Delsarte–Yudin and Cohn–Woo three-point bounds for 54 axes on ℝP¹¹ with the logarithmic repulsion −ln r

N = 54 undirected axes in ℝ¹² act as classical particles. Two at an angle θ have the distance r = sin θ. The energy E sums −ln r over all 1431 pairs, and E₀ is its minimum.

Bounds are rounded outwards (lower ones down, upper ones up). The percentages that pairs and triples leave or close come from the printed bounds.

With t = cos²θ, a pair has f(t) = −½ ln(1 − t). The zonal polynomials of ℝP¹¹ are P₁ = (12t − 1)/11, P₂ = (224t² − 84t + 3)/143, P₃ = (384t³ − 288t² + 48t − 1)/143, P₄ = (12672t⁴ − 14784t³ + 5040t² − 504t + 7)/2431, … By the addition theorem, each structure factor S_k = 1 + (1/27) Σ_pairs P_k(t) is a sum of squares. For h = Σ c_k P_k,
E = 1458 c₀ − 27 h(1) + Σ_pairs (f − h) + 27 Σ_(k≥1) c_k S_k,
so E₀ ≥ 1458 c₀ − 27 h(1) if h ≤ f and c₁, c₂, … ≥ 0.

Where should h touch f? The uniform moments are ⟨t^j⟩ = 1/12, 1/56, … If S₁ to S_m vanished, a particle's 53 partners would have Σ t^j = 54⟨t^j⟩ − 1 = 7/2, −1/28, … up to j = m. Rule m, the Gauss or Radau quadrature for these sums, puts w partners at each root t of a polynomial. As f's derivatives are nonnegative, its Hermite interpolant there is an h ≤ f. Each has c_k ≥ 0, and proves E₀ ≥ 27 Σ w f. The last column is the rule's own 1 + Σ w P_(m+1)(t), which no real configuration can make negative. All entries are calculated from the unrounded t and w.
m | polynomial | t (w) | f(t) | lower bound | S_(m+1)
1 | 106t − 7 | 0.066 (53) | 0.03416 | 48.882 | 0.42
At m = 2, the rule has a root outside (0, 1). Rule 1 has S₃ = 1.4, S₄ = 0.82, S₅ = 1.1, S₆ = 0.98, S₇ = 1.0, and nothing negative up to k = 12, so by duality those degrees add nothing.

The tangent at t = 0.07 is, to 6 decimals,
h = 0.036285 + 0.537634(t − 0.07)
= −0.001349 + 0.537634t
= 0.043454 + 0.492832 P₁.
Here f − h = (t − 0.07)² f⁽²⁾(ξ)/2 ≥ 0, h(1) = 0.53629 and E₀ ≥ 48.87.

Rule 1 needs equiangular axes with Σ_z (x·z)(z·y) = (9/2) x·y. Among the 52 triangles on a pair, positive minus negative products of cosines would number (5/2)/√t = 9.7285, so 30.864 would be positive, which isn't an integer. About one particle, each of its partners would see others at azimuthal cosines 0.204 (×30.864), −0.346 (×21.136), so (from the unrounded values) their structure factors on S¹⁰ would start 0, 0, 0.51, 0.4, 1.44, 1.37.

For three distinct particles x, y, z let u = x·y, v = x·z, p = y·z − uv and q = (1 − u²)(1 − v²). The zonal polynomials of the azimuths about x become Q₀ = 1, Q₁ = p, Q₂ = (11p² − q)/10, Q₃ = (13p³ − 3pq)/10, Q₄ = (65p⁴ − 26p²q + q²)/40, Q₅ = (17p⁵ − 10p³q + pq²)/8, … Averaged over triples, for i, j of the parity of k, M_k[i, j] = 52⟨u^i v^j Q_k⟩ + ⟨u^(i+j) (1 − u²)^k⟩ is positive semidefinite, by the same addition theorem, and the Gram determinant requires q ≥ p². A semidefinite program adds this up to total degree D, and interval arithmetic verifies its bound (D = 20 lost precision and is left out).
D | moments | nearest shells t (w) with w > 0.06, uncertified | lower bound | seconds
8 | 14 | 0.07 (53) | no gain | 0.3
12 | 33 | 0.07 (53) | no gain | 0.5
16 | 63 | 0.07 (53) | no gain | 1.3

The best of 1000 numerical descents has, numerically, 54 inequivalent sites, with t from 2×10⁻⁵ to 0.168. Its verified energy gives 48.882 ≤ E₀ ≤ 49.269. Random positions average 67.99, so the correlation energy (the amount that the upper bound saves) is 18.72. Pairs alone leave 2.1% of the correlation energy. Triples close 0% of that at D = 8, 0% at D = 12 and 0% at D = 16, leaving 2.1%.